Smearing bounds for a quantum plasma of two species

Point charges Z fill space on a rigid background of charge density −3/(4πr_s³), with Coulomb forces, in Hartree units. We bound the ground-state energy per particle, ε, at r_s = 0.05, 0.2, 0.8 and 8.

Species | Fixed share | Z | Mass | Statistics
A | 0.5 | 1 | 1 | Fermi, two flavours
B | 0.5 | 5 | 4 | Fermi, four flavours

Bounds are rounded outwards (lower ones down, upper ones up), and each species' trial energy is rounded up. Gaps come from the printed numbers.

Following Lieb and Narnhofer, smear each charge over a radius R, with a share Q(y) of it within yR. By Newton's theorem that lowers the repulsion, and with the self-energies Z²α/R added the electrostatic energy is positive. Here α = (1 + ∫₀¹Q²/y² dy)/2. The background costs ZβR²/(2r_s³) more, with β = ∫₀¹y² dQ. The best R = r_s∛(Zα/β) bounds the potential energy by −cZ^(5/3)/r_s, where c = (3/2)∛(α²β).

(a) The density ∝ y(1 + y)(1 − y⁵) has Q = (45/43)y⁴ + (36/43)y⁵ − (20/43)y⁹ − (18/43)y¹⁰, so Q²/y² = (2025/1849)y⁶ + (3240/1849)y⁷ + (1296/1849)y⁸ − (1800/1849)y¹¹ − (3060/1849)y¹² − (1296/1849)y¹³ + (400/1849)y¹⁶ + (720/1849)y¹⁷ + (324/1849)y¹⁸. Then 2α = 1 + 2025/12943 + 405/1849 + 144/1849 − 150/1849 − 3060/24037 − 648/12943 + 400/31433 + 40/1849 + 324/35131 = 67307375/54347657, and β = 30/43 + 180/301 − 180/473 − 15/43 = 1875/3311. So ∛(α/β) = 1.030 and c ≤ 0.9016.

(b) The density ∝ y³(1 + 3y)(1 − y) has Q = (28/13)y⁶ + (48/13)y⁷ − (63/13)y⁸, so Q²/y² = (784/169)y¹⁰ + (2688/169)y¹¹ − (1224/169)y¹² − (6048/169)y¹³ + (3969/169)y¹⁴. Then 2α = 1 + 784/1859 + 224/169 − 1224/2197 − 432/169 + 1323/845 = 144944/120835, and β = 21/13 + 112/39 − 252/65 = 119/195. So ∛(α/β) = 0.9942 and c ≤ 0.9049.

(c) The density ∝ y²(1 − y²)³ has Q = (231/16)y⁵ − (495/16)y⁷ + (385/16)y⁹ − (105/16)y¹¹, so Q²/y² = (53361/256)y⁸ − (114345/128)y¹⁰ + (422895/256)y¹² − (107415/64)y¹⁴ + (252175/256)y¹⁶ − (40425/128)y¹⁸ + (11025/256)y²⁰. Then 2α = 1 + 5929/256 − 10395/128 + 422895/3328 − 7161/64 + 252175/4352 − 40425/2432 + 525/256 = 6314/4199, and β = 165/16 − 385/16 + 315/16 − 1155/208 = 5/13. So ∛(α/β) = 1.250 and c ≤ 0.9020.

The uniform ball has α = β = 3/5 and c = 9/10, the best of these. Here ⟨Z^(5/3)⟩ = 0.5 + 0.5 × 14.6201 = 7.81005, which one radius for all would raise to ∛(⟨Z²⟩²⟨Z⟩) = ∛(13² × 3) = 7.97387. Ideal Fermi seas bound the kinetic energy by (0.5 × 0.334638 + 0.5 × 0.0527022)/r_s² = 0.193670/r_s². From above, fermions take the best of a Fermi sea, a polarized one and a polarized determinant of Gaussians on a bcc lattice. The species are either mixed but independent, or apart in neutral domains, and the table has each one's energy per particle.

r_s | 0.05 | 0.2 | 0.8 | 8
ε ≥, uniform balls of one radius | −66.1 | −31.05 | −8.668 | −0.8941
ε ≥, (a) | −63.4 | −30.37 | −8.500 | −0.8772
ε ≥, (b) | −63.9 | −30.50 | −8.532 | −0.8804
ε ≥, (c) | −63.5 | −30.39 | −8.504 | −0.8776
ε ≥, uniform balls with R ∝ ∛Z | −63.2 | −30.31 | −8.484 | −0.8757
A mixed | 128.9 (sea) | 7.11 (sea) | 0.208 (sea) | −0.0347 (crystal)
B mixed | −110.5 (crystal) | −44.48 (crystal) | −13.265 (crystal) | −1.4731 (crystal)
ε ≤, mixed | 9.2 | −18.68 | −6.528 | −0.7539
A apart | 432.9 (sea) | 25.34 (sea) | 1.154 (sea) | −0.0457 (crystal)
B apart | −112.6 (crystal) | −46.74 (crystal) | −14.029 (crystal) | −1.5631 (crystal)
ε ≤, apart | 160.2 | −10.70 | −6.437 | −0.8044
best gap/(0.9⟨Z^(5/3)⟩/r_s) | 52% | 33% | 22% | 8.1%

With each species in its own neutral domain, the kinetic bound becomes 0.582232/r_s², so ε ≥ 92.3 at r_s = 0.05. That exceeds the upper bound, so there they don't separate in that way.